Local energies of the spin-(1, ½, ½) Heisenberg trimerized chain with a field along z

Each cell n ∈ ℤ has spins aₙ, bₙ and cₙ of lengths 1, ½ and ½ (ħ = 1), and

H = Σₙ [aₙ·bₙ + bₙ·cₙ − cₙ·aₙ₊₁ − 0.25 (aᶻₙ + bᶻₙ + cᶻₙ)].

Bound the ground-state energy per cell, e, by Barta's inequality with Jastrow functions.

Bounds are rounded outwards (lower ones down, upper ones and ⟨H⟩ up), but a fraction's decimal after ≈ is rounded to the nearest. Gaps come from the printed bounds.

Turning every bₙ by π about z leaves no positive off-diagonal element. The ground state is then nonnegative, so for any ψ > 0, e is an average of the local energy Hψ/ψ per cell over configurations, and at least its minimum. For spins of length s and z component m, put ψ = φ Π √binomial(2s, s + m). A step from m to m ± 1 then contributes s ∓ m in place of a square root. A pattern lists the sites in the order a₁, b₁, c₁, a₂, … and repeats. In patterns, +, 0 and − are m = 1, 0 and −1.

For φ = 1 the local energy is −0.25 on +↑↑, −1 on +↑↓, −3 on +↓↑, −1.75 on +↓↓ and −2.5 on −↑↓, and a search of all patterns finds nothing lower than −3.

For φ = Πₙ u^(bᶻₙ) v^(cᶻₙ) w^((aᶻₙ)²), lowering aᶻₙ and raising bᶻₙ multiplies φ by u w^(−2aᶻₙ + 1); lowering bᶻₙ and raising cᶻₙ, by u⁻¹ v; lowering cᶻₙ and raising aᶻₙ₊₁, by v⁻¹ w^(2aᶻₙ₊₁ + 1) (with the values before the move).

pattern | local energy | at u = 5/7, v = 3/4, w = 3/2
+↑↑ | −0.25 | −0.2500
+↑↓ | 0.5 − 0.5u⁻¹v − vw⁻¹ | −0.5250
+↓↑ | −1.5 − 0.5uv⁻¹ − uw⁻¹ | −2.4524
+↓↓ | 0.25 − vw⁻¹ − uw⁻¹ | −0.7262
0↑↓ | −0.25 − 0.5(u⁻¹w + u⁻¹v + vw) | −2.3875
−↑↓ | −1 − u⁻¹w⁻¹ − 0.5u⁻¹v | −2.4583
+↓↑0↑↓ | −0.375 − 0.25(u⁻¹w + u⁻¹v + v⁻¹w + uv⁻¹) − 0.5(vw⁻¹ + uw⁻¹) | −2.3887

Each piece of the local energy depends on at most two consecutive spins, so a configuration is a path through overlapping words, and the lowest is a cycle. The table shows a few, including the lowest from a search of them all, the pattern −↑↓, so e ≥ −59/24 ≈ −2.4583.

A matrix-product state of bond dimension 32 gives e ≤ −1.90521. Each row below optimizes one factor for every product of z components of its type, but for the conserved total, whose factor affects only ⟨H⟩ and is tuned for that. Distances count places in the order above. The factors printed above were simplified, so a row of the same type can do better. A gap is the distance to −1.90521 as a fraction of |e| ≈ 1.90521.

products | factors | e ≥ | gap | some lowest patterns | ⟨H⟩ in ψ | time without ⟨H⟩
one site | 3 | −2.436 | 28% | +↓↑, 0↑↓, −↑↓ | −1.186 | 0.01 s
pairs, distance ≤ 1 | 6 | −2.00001 | 5.0% | +↑↓, +↓↑, 0↑↑ | −1.635 | 0.02 s
pairs, distance ≤ 2 | 9 | −1.942 | 1.9% | +↓↑, +↓↑0↑↑, 0↑↑0↑↓ | −1.734 | 0.06 s
pairs, distance ≤ 3 | 12 | −1.941 | 1.9% | +↓↑, +↑↓+↓↑, +↓↑0↑↑ | −1.745 | 0.1 s
pairs, distance ≤ 4 | 15 | −1.935 | 1.6% | +↓↑, +↑↑−↓↓, +↑↓+↓↑ | −1.760 | 0.5 s
pairs, distance ≤ 5 | 18 | −1.932 | 1.4% | +↓↑, 0↑↑, +↓↑0↑↑ | not computed | 2 s
degree ≤ 4, distance ≤ 1 | 8 | −2.00001 | 5.0% | +↑↓, +↓↑, 0↑↑ | −1.623 | 0.05 s
degree ≤ 4, distance ≤ 2 | 19 | −1.926 | 1.1% | +↓↑, +↑↑0↓↓, +↑↑−↓↓ | −1.773 | 0.2 s

So local energies and that state give −1.926 ≤ e ≤ −1.90521. The lower bound comes from the optimized factors of the row “degree ≤ 4, distance ≤ 2”, by a separate certificate that is not printed. For comparison, locally translation-invariant density matrices on eight spins give e ≥ −1.90556 (2 s), a gap of 0.00035, which is 59 times narrower than the 0.02079 of local energies. Altogether, with those density matrices, −1.90556 ≤ e ≤ −1.90521.